A sum of squares for three coupled anharmonic coordinates

(a) A particle in three dimensions has H = −∇² + V with V = y²z²/4 + z⁴/2 + x²/2 − xy/2 + 4y² (ħ²/2m = 1). E₀ is its lowest energy. Enclose E₀ between a sum of squares and a Gaussian.
(b) As in (a), with V = y²z²/4 + 2z⁴ + x²/2 − xy/2 + 4y².
(c) As in (a), with V = y²z²/4 + 9z⁴ + x²/2 − xy/2 + 4y².

Bounds are rounded outwards (lower ones down, upper ones up). Gaps and percentages come from the rounded numbers as printed.

(a) For any real vector field W, H = ΣAᵢ†Aᵢ + U with Aᵢ = ∂ᵢ + Wᵢ and U = V + div W − |W|². So E₀ ≥ min U.

W = (2x/3, 2y/3, 2z/3) has div W = 2 and |W|² = 4x²/9 + 4y²/9 + 4z²/9, so
  U = y²z²/4 + z⁴/2 + x²/18 − xy/2 + 32y²/9 − 4z²/9 + 2
    = (1/2)(z² − 4/9)² + y²z²/4 + (1/18)(x − 9y/2)² + 175y²/72 + 154/81
and E₀ ≥ 154/81 > 1.90.

W = (3x/5, 37y/20, 17z/20) has div W = 33/10 and |W|² = 9x²/25 + 1369y²/400 + 289z²/400, so
  U = y²z²/4 + z⁴/2 + 7x²/50 − xy/2 + 231y²/400 − 289z²/400 + 33/10
    = (1/2)(z² − 61/80)² + y²z²/4 + (7/50)(x − 25y/14)² + 367y²/2800 + z²/25 + 38519/12800
and E₀ ≥ 38519/12800 > 3.00.

W = (3x/5 − y/10, 19y/10 − x/10, 4z/5) has div W = 33/10 and |W|² = 37x²/100 − xy/2 + 181y²/50 + 16z²/25, so
  U = y²z²/4 + z⁴/2 + 13x²/100 + 19y²/50 − 16z²/25 + 33/10
    = (1/2)(z² − 16/25)² + y²z²/4 + 13x²/100 + 19y²/50 + 3869/1250
and E₀ ≥ 3869/1250 > 3.09.

Upper bound. Let ψ² be Gaussian with covariance C = [[α, κ, 0], [κ, β, 0], [0, 0, δ]] and mean 0, so that its kinetic energy is tr C⁻¹/4. Here ⟨V⟩ = βδ/4 + 3δ²/2 + α/2 − κ/2 + 4β. With α = 3/4, β = 1/4, δ = 1/2 and κ = 1/40, E₀ ≤ (100/299 + 300/299 + 1/2) + (1/32 + 3/8 + 3/8 − 1/80 + 1) < 3.61.

So 3.09 ≤ E₀ ≤ 3.61, a gap of 15% of the zero-point energy. Numerically (uncertified) E₀ ≈ 3.569. On the same scale the lower bounds 1.90, 3.00 and 3.09 miss it by 47%, 16% and 13%, and the upper by 1.1%.

(b) W = (2x/3, 2y/3, 2z/3) has div W = 2 and |W|² = 4x²/9 + 4y²/9 + 4z²/9, so
  U = y²z²/4 + 2z⁴ + x²/18 − xy/2 + 32y²/9 − 4z²/9 + 2
    = 2(z² − 1/9)² + y²z²/4 + (1/18)(x − 9y/2)² + 175y²/72 + 160/81
and E₀ ≥ 160/81 > 1.97.

W = (3x/5, 37y/20, 13z/10) has div W = 15/4 and |W|² = 9x²/25 + 1369y²/400 + 169z²/100, so
  U = y²z²/4 + 2z⁴ + 7x²/50 − xy/2 + 231y²/400 − 169z²/100 + 15/4
    = 2(z² − 17/40)² + y²z²/4 + (7/50)(x − 25y/14)² + 367y²/2800 + z²/100 + 2711/800
and E₀ ≥ 2711/800 > 3.38.

W = (7x/12 − y/60, 23y/12 − x/60, 4z/3) has div W = 23/6 and |W|² = 613x²/1800 − xy/12 + 6613y²/1800 + 16z²/9, so
  U = y²z²/4 + 2z⁴ + 287x²/1800 − 5xy/12 + 587y²/1800 − 16z²/9 + 23/6
    = 2(z² − 4/9)² + y²z²/4 + (287/1800)(x − 375y/287)² + 6961y²/129150 + 557/162
and E₀ ≥ 557/162 > 3.43.

Upper bound. Here ⟨V⟩ = βδ/4 + 6δ² + α/2 − κ/2 + 4β. With α = 3/4, β = 1/4, δ = 1/4 and κ = 0, E₀ ≤ (1/3 + 1 + 1) + (1/64 + 3/8 + 3/8 + 1) = 787/192 < 4.10.

So 3.43 ≤ E₀ ≤ 4.10, a gap of 17% of the zero-point energy. Numerically (uncertified) E₀ ≈ 4.053. On the same scale the lower bounds 1.97, 3.38 and 3.43 miss it by 51%, 17% and 15%, and the upper by 1.2%.

(c) W = (2x/3, 2y/3, 2z/3) has div W = 2 and |W|² = 4x²/9 + 4y²/9 + 4z²/9, so
  U = y²z²/4 + 9z⁴ + x²/18 − xy/2 + 32y²/9 − 4z²/9 + 2
    = 9(z² − 2/81)² + y²z²/4 + (1/18)(x − 9y/2)² + 175y²/72 + 1454/729
and E₀ ≥ 1454/729 > 1.994.

W = (5x/8, 29y/16, 2z) has div W = 71/16 and |W|² = 25x²/64 + 841y²/256 + 4z², so
  U = y²z²/4 + 9z⁴ + 7x²/64 − xy/2 + 183y²/256 − 4z² + 71/16
    = 9(z² − 2/9)² + y²z²/4 + (7/64)(x − 16y/7)² + 257y²/1792 + 575/144
and E₀ ≥ 575/144 > 3.993.

Upper bound. Here ⟨V⟩ = βδ/4 + 27δ² + α/2 − κ/2 + 4β. With α = 2/3, β = 1/4, δ = 1/6 and κ = 1/30, E₀ ≤ (225/596 + 150/149 + 3/2) + (1/96 + 3/4 + 1/3 − 1/60 + 1) < 4.962.

So 3.993 ≤ E₀ ≤ 4.962, a gap of 20% of the zero-point energy. Numerically (uncertified) E₀ ≈ 4.9154. On the same scale the lower bounds 1.994 and 3.993 miss it by 59% and 19%, and the upper by 0.95%.